BHe⁶⁺ at a bond length of 0.6, 5fδ state: a lower bound for an excited state, by cutting at its nodes

An electron moves around two fixed nuclei on the z axis: A, of charge 5, at z = −0.3, and B, of charge 2, at z = 0.3. The boron nucleus is A, not B. The electron's distances are a from A and b from B. In atomic units, without the constant Coulomb energy between A and B,
  H = −∇²/2 + V, with V = −5/a − 2/b.
Use the prolate spheroidal coordinates λ = 5(a + b)/3 and μ = 5(a − b)/3, and let p = λ² − μ², so that λ ≥ 1, −1 ≤ μ ≤ 1 and V = 10μ/p − 70λ/(3p). The eigenfunctions with angular momentum 2 about the axis can be taken to be (x + iy)² times a function of λ times a function of μ. E is the energy of the one with one node in λ and one node in μ, named here by its united-atom limit. Numerically, E ≈ −0.979604 (computed). The task is to prove E ≥ −0.982 without a basis set.

With the factor (x + iy)² taken out, 0.18p(H + 0.982) acts as the sum of
  L = −(λ² − 1)∂²/∂λ² − 6λ∂/∂λ + 0.17676λ² − 4.2λ and
  M = −(1 − μ²)∂²/∂μ² + 6μ∂/∂μ + 1.8μ − 0.17676μ².
Let F be L's eigenvalue with one node, and G be M's with one node. If −0.982 is replaced by a higher energy, F + G falls, because p > 0, and it vanishes at E. So the claim is that F + G ≥ 0. Numerically F ≈ −5.8979 and G ≈ 5.9413, so the two lower bounds can afford to lose 0.0434 between them.

To bound an eigenvalue with n nodes, cut the range at any n points. Vanishing there is n conditions, so by the min–max principle the eigenvalue is at least the lowest of the pieces' own lowest eigenvalues, for functions that vanish at the cuts. Nothing is lost if the cuts are at the true nodes. By Barta's inequality, a piece's lowest eigenvalue is at least the infimum of w = Lφ/φ, or Mφ/φ, for any smooth φ that is positive inside it. Take φ to be exp(−S) times a factor that vanishes at the cuts, with separate coefficients in S on each piece. Each round works on one variable, and first tries moving its cuts, if any are free to move. If there are none, or that wins back too little of the loss, it adds a term instead. The terms to try are drawn at random from a short list, with some constants sized from the computed mean of λ on its outermost piece. They are judged by the total over the pieces, since moving the cuts can share out a gain. Optimized values are only computed. The losses come from the printed numbers, as does the final percentage, which is rounded up.

A hydrogen-like 5f orbital with this energy has its radial node at r ≈ 2.85. At that distance from the axis in the midplane, λ = √(1 + 100r²/9), so first cut at λ = 9.6.
On 1 ≤ λ ≤ 9.6, with φ = (9.6 − λ) exp(−αλ),
  w = −α²(λ² − 1) + (6α − 4.2)λ + 0.17676λ² − 2α(λ² − 1)/(9.6 − λ) + 6λ/(9.6 − λ).
The best choice is α ≈ 0.253, for which inf w ≈ −6.89.
On λ ≥ 9.6, with φ = (λ − 9.6) exp(−αλ),
  w = −α²(λ² − 1) + (6α − 4.2)λ + 0.17676λ² + 2α(λ² − 1)/(λ − 9.6) − 6λ/(λ − 9.6).
The best choice is α ≈ 0.357, for which inf w ≈ −6.74.

First cut μ at the node of the united atom's spherical harmonic, μ = 0.
On −1 ≤ μ ≤ 0, with φ = −μ exp(−αμ),
  w = 2α(1 − μ²)/μ + 6 − α²(1 − μ²) + (1.8 − 6α)μ − 0.17676μ².
The best choice is α ≈ 0.000, for which inf w ≈ 4.02.
On 0 ≤ μ ≤ 1, with φ = μ exp(−αμ),
  w = 2α(1 − μ²)/μ + 6 − α²(1 − μ²) + (1.8 − 6α)μ − 0.17676μ².
The best choice is α ≈ 0.100, for which inf w ≈ 6.85.

Round 1. The bounds lose 0.99 on F and 1.9 on G, so work on G. The lowest piece is −1 ≤ μ ≤ 0. A piece's level rises as it shrinks, so adjust the cut numerically, towards equal bounds. Rounded, the new cut is at μ = −0.0746, and inf w on the pieces is 5.857 and 5.856.

Round 2. The bounds lose 0.99 on F and 0.085 on G, so work on F. An attempt to move the cut gains little. The piece whose bound is furthest below its own computed level is λ ≥ 9.6, where the best S is about 0.357λ, for which w is 11.19, −5.95, −5.96, 12.60 and 117.08 at λ = 10, 13, 19, 34 and 64. Try another term in S:
  term | inf w on each piece
  ln(20 + λ) | −6.294, −6.306
  ln(1 + λ) | −6.035, −5.807
  1/λ | −6.621, −5.992
  λ² | −6.374, −6.737
  1/(1 + λ) | −6.233, −5.943
On the unbounded piece, λ² or λ³ would send w to −∞, so neither is ever used there, and the last entry in such a row is just the old bound.
Keep ln(1 + λ), which has the highest total, so that S = αλ + β ln(1 + λ).

Round 3. The bounds lose 0.14 on F and 0.085 on G, so work on F. The lowest piece is 1 ≤ λ ≤ 9.6. A piece's level rises as it shrinks, so adjust the cut numerically, towards equal bounds. Rounded, the new cut is at λ = 9.54, and inf w on the pieces is −5.957 and −5.948.

Round 4. The bounds lose 0.059 on F and 0.085 on G, so work on G. An attempt to move the cut gains little. The piece whose bound is furthest below its own computed level is −0.0746 ≤ μ ≤ 1, where the best S is about 0.22506μ, for which w is 5.983, 5.978, 5.951, 5.921 and 5.880 at μ = 0, 0.2, 0.5, 0.7 and 0.9. Try another term in S:
  term | inf w on each piece
  1/(2 − μ) | 5.9331, 5.9401
  ln(1 + μ²) | 5.9255, 5.9336
  μ⁶ | 5.9129, 5.9171
  μ⁴ | 5.9226, 5.9286
  μ² | 5.9351, 5.9457
Keep μ², which has the highest total, so that S = αμ + βμ².

Round 5. The bounds lose 0.059 on F and 0.0062 on G, so work on F. An attempt to move the cut gains little. The piece whose bound is furthest below its own computed level is 1 ≤ λ ≤ 9.54, where the best S is about 0.43465λ − 1.23 ln(1 + λ), for which w is −4.938, −5.851, −5.954, −5.882 and −5.785 at λ = 1.4, 3.3, 5.3, 7.1 and 8.9. Try another term in S:
  term | inf w on each piece
  1/(20 + λ) | −5.9100, −5.9207
  1/λ | −5.9220, −5.8995
  ln(λ) | −5.9046, −5.8978
Keep ln(λ), which has the highest total, so that S = αλ + β ln(1 + λ) + γ ln(λ).

The bounds are now about −5.9046 and 5.9351, whose sum is safely positive. So it is enough to prove F ≥ −5.92 and G ≥ 5.92. On each piece, try subsets of the terms, and keep the fewest that leave room for rounding. Round their coefficients one at a time, optimizing the rest again. With these rounded coefficients, each piece's inequality is one for a polynomial on an interval, and is proved by Bernstein subdivision:
  1 ≤ λ ≤ 9.54: φ = (9.54 − λ) exp(−S) with S = 0.42λ − 0.34 ln(1 + λ) − 0.68 ln(λ) gives w ≥ −5.92
  λ ≥ 9.54: φ = (λ − 9.54) exp(−S) with S = 0.4197λ − 0.97 ln(λ) gives w ≥ −5.92
  −1 ≤ μ ≤ −0.0746: φ = (−0.0746 − μ) exp(−S) with S = 0.224μ − 0.007μ² gives w ≥ 5.92
  −0.0746 ≤ μ ≤ 1: φ = (0.0746 + μ) exp(−S) with S = 0.225μ − 0.007μ² gives w ≥ 5.92
Hence F + G ≥ 0, and E ≥ −0.982, which is within 0.25% of the computed E.